Handy–Bessis bounds for the well 2x⁴ + x² − 4x

A particle on the whole line has H = p² + V, with V = 2x⁴ + x² − 4x and ħ = 2m = 1. Bound the lowest level, E₀.

Bounds, including derived ones, are rounded outwards (lower ones down, upper ones up). Widths come from the printed numbers.

The lowest state has no node, so μₜ = ∫xᵗψ dx are the moments of a positive measure. For a test function h, (H − E)h = R with
  R = −h″ + (2x⁴ + x² − 4x − E)h.
At E = E₀, ∫Rψ dx = 0. Taking h = xᵗ gives
  2μₜ₊₄ + μₜ₊₂ − 4μₜ₊₁ − Eμₜ − t(t − 1)μₜ₋₂ = 0
With μ₀ = 1, in terms of E, μ₁, μ₂ and μ₃,
  μ₄ = 0.5E + 2μ₁ − 0.5μ₂
  μ₅ = 0.5Eμ₁ + 2μ₂ − 0.5μ₃
  μ₆ = 1 − 0.25E − μ₁ + 0.25μ₂ + 0.5Eμ₂ + 2μ₃
  μ₇ = E + 7μ₁ − 0.25Eμ₁ − 2μ₂ + 0.25μ₃ + 0.5Eμ₃

Their Hankel matrix must be positive. For instance,
  μ₂μ₄ − μ₃² = 0.5Eμ₂ + 2μ₁μ₂ − 0.5μ₂² − μ₃² ≥ 0
Where that fails, some h has R > 0, which the integral above forbids at E₀. At E = −1,
  h = x⁴ − 2x³ − 4x² + 4x + 10
  h″ = 12x² − 12x − 8
  R = 2x⁸ − 4x⁷ − 7x⁶ + 2x⁵ + 25x⁴ + 18x³ − 22x² − 24x + 18
R is positive, with minimum 1.9 at x ≈ 0.705. As h > 0 too, the local energy E + R/h exceeds E, and E₀ > −1 (Barta).
At E = 2,
  h = x⁶ − 3x⁵ − 5x⁴ + 14x³ + 16x² − 20x − 18
  h″ = 30x⁴ − 60x³ − 60x² + 84x + 32
  R = 2x¹⁰ − 6x⁹ − 9x⁸ + 21x⁷ + 37x⁶ − 96x⁴ − 52x³ + 90x² + 28x + 4
R is positive, with minimum 1.9 at x ≈ −0.144. Here h changes sign at x ≈ −0.784 and 1.56. Kept only where h < 0, so that hR < 0, the test function is a trial state of energy below E, so E₀ < 2.
The table has the best bounds found as more moments are used, each with an exactly checked h. Diagonalization guides the search for E. The interval's width is relative to the first excitation energy, E₁ − E₀ ≈ 4.54.

moments up to | matrix size | E₀ | width | seconds
x⁴ | 3 | ≥ −1.9 | — | 0.01
x⁶ | 4 | ≥ −1.9 | — | 0.01
x⁸ | 5 | ≥ −0.4 | — | 0.02
x¹⁰ | 6 | [−0.1, 1.6] | 0.37 | 0.02
x¹² | 7 | [0.24, 0.92] | 0.15 | 0.03
x¹⁴ | 8 | [0.53, 0.83] | 0.066 | 0.05
x¹⁶ | 9 | [0.53, 0.643] | 0.025 | 0.07
x²⁰ | 11 | [0.605, 0.621] | 0.0035 | 0.08
x²⁴ | 13 | [0.6125, 0.6145] | 4.4×10⁻⁴ | 0.1
x²⁸ | 15 | [0.61293, 0.61318] | 5.5×10⁻⁵ | 0.1
x³² | 17 | [0.613007, 0.613037] | 6.6×10⁻⁶ | 0.2
x⁴⁰ | 21 | [0.61302736, 0.61302779] | 9.5×10⁻⁸ | 0.4

Any positive factor may multiply both the measure and the test function, which changes the recursion. With moments up to x¹⁴, and factors scaled to the diagonalized state's size:

factor | E₀ | width
exp(−0.2x²) | [0.573, 0.72] | 0.032
exp(−0.6x²) | [0.582, 0.624] | 0.0093
exp(−1.5x²) | [0.607, 0.6180] | 0.0024

With the factor exp(−1.5x²),
  R = −h″ + 6xh′ + (2x⁴ − 8x² − 4x + 3 − E)h
  2μₜ₊₄ − 8μₜ₊₂ − 4μₜ₊₁ + [3(2t + 1) − E]μₜ − t(t − 1)μₜ₋₂ = 0
At E = 0.5,
  h = x⁶ + 10x⁵ + 50x⁴ + 80x³ + 120x² + 101x + 99
  h′ = 6x⁵ + 50x⁴ + 200x³ + 240x² + 240x + 101
  h″ = 30x⁴ + 200x³ + 600x² + 480x + 240
  R = 2x¹⁰ + 20x⁹ + 92x⁸ + 76x⁷ − 161.5x⁶ − 313x⁵ + 213x⁴ + 152x³ − 56x² − 17.5x + 7.5
R is positive, with minimum 2.2 at x ≈ 0.308. Also h > 0, so E₀ > 0.5.
At E = 0.622,
  h = x⁸ + x⁷ − 0.6x⁶ − 4.3x⁵ − 11x⁴ − 21.6x³ − 32.2x² − 28.4x − 27.07
  h′ = 8x⁷ + 7x⁶ − 3.6x⁵ − 21.5x⁴ − 44x³ − 64.8x² − 64.4x − 28.4
  h″ = 56x⁶ + 42x⁵ − 18x⁴ − 86x³ − 132x² − 129.6x − 64.4
  R = 2x¹² + 2x¹¹ − 9.2x¹⁰ − 20.6x⁹ + 29.178x⁸ + 37.978x⁷ − 38.2268x⁶ − 21.2254x⁵ + 17.702x⁴ + 1.8352x³ − 0.8116x² − 0.0552x + 0.02754
R is positive, with minimum 0.014 at x ≈ 0.151. Here h changes sign at x ≈ −1.57 and 2.34, so E₀ < 0.622.

moments up to | E₀ with this factor | width | seconds
x⁴ | ≥ −10.9 | — | 0.02
x⁶ | [−1.6, 3.6] | 1.1 | 0.03
x⁸ | [0.48, 1.6] | 0.25 | 0.03
x¹⁰ | [0.53, 0.76] | 0.051 | 0.03
x¹² | [0.572, 0.620] | 0.011 | 0.04
x¹⁴ | [0.607, 0.6180] | 0.0024 | 0.05
x¹⁶ | [0.61272, 0.6150] | 5.0×10⁻⁴ | 0.06
x²⁰ | [0.61293, 0.613047] | 2.6×10⁻⁵ | 0.09
x²⁴ | [0.6130259, 0.6130312] | 1.2×10⁻⁶ | 0.1
x²⁸ | [0.61302740, 0.61302766] | 5.7×10⁻⁸ | 0.2

Perturbation theory about the oscillator 9x², whose lowest state is exp(−1.5x²), multiplies that state by 1 + h₁ + h₂ + …, with
  h₁ = (8x + 7x² − x⁴)/12
  h₂ = (608x + 796x² + 944x³ + 367x⁴ − 144x⁵ − 118x⁶ + 9x⁸)/2592
Its partial sums, of the terms as rounded, compare with the best bounds on E₀ as follows.

order | energy term | sum | (sum − nearer bound)/(E₁ − E₀)
0 and 1 | 11/6 ≈ 1.83333 | 1.83333 | 0.27
2 | −199/324 ≈ −0.61420 | 1.21913 | 0.13
3 | −73/216 ≈ −0.33796 | 0.88117 | 0.059
4 | ≈ −0.18044 | 0.70073 | 0.019
5 | ≈ −0.08400 | 0.61673 | 8.2×10⁻⁴
6 | ≈ −0.02879 | 0.58794 | −0.0055

Let E* be the lowest level for V = 2x⁴ + 0.5x² − 4x. With test functions exp(−1.5x²) h,
  R = −h″ + 6xh′ + (2x⁴ − 8.5x² − 4x + 3 − E)h
  2μₜ₊₄ − 8.5μₜ₊₂ − 4μₜ₊₁ + [3(2t + 1) − E]μₜ − t(t − 1)μₜ₋₂ = 0
  μ₄ = −1.5 + 0.5E + 2μ₁ + 4.25μ₂
  μ₅ = −4.5μ₁ + 0.5Eμ₁ + 2μ₂ + 4.25μ₃
  μ₆ = (−86 + 34E + 136μ₁ + 169μ₂ + 8Eμ₂ + 32μ₃)/16
At E = 0.15,
  h = x⁴ + x³ + 1.7x² + 1.2x + 1.3
  h′ = 4x³ + 3x² + 3.4x + 1.2
  h″ = 12x² + 6x + 3.4
  R = 2x⁸ + 2x⁷ − 5.1x⁶ − 10.1x⁵ + 11x⁴ + 3.85x³ − 2.605x² − 0.58x + 0.305
R is positive, with minimum 0.052 at x ≈ 0.348. Also h > 0, so E* > 0.15.
At E = 0.6,
  h = x⁶ − x⁵ − 2x⁴ − 3.5x³ − 4.5x² − 4.4x − 3.72
  h′ = 6x⁵ − 5x⁴ − 8x³ − 10.5x² − 9x − 4.4
  h″ = 30x⁴ − 20x³ − 24x² − 21x − 9
  R = 2x¹⁰ − 2x⁹ − 12.5x⁸ − 2.5x⁷ + 50.4x⁶ − 3.45x⁵ − 37.99x⁴ + 4x³ + 8.42x² − 1.08x + 0.072
R is positive, with minimum 0.038 at x ≈ 0.0636. Here h changes sign at x ≈ −1.03 and 2.63, so E* < 0.6.
Moments up to x²⁸ put E* in [0.38565718, 0.38565755], and E* − E₀ in [−0.22737048, −0.22736985].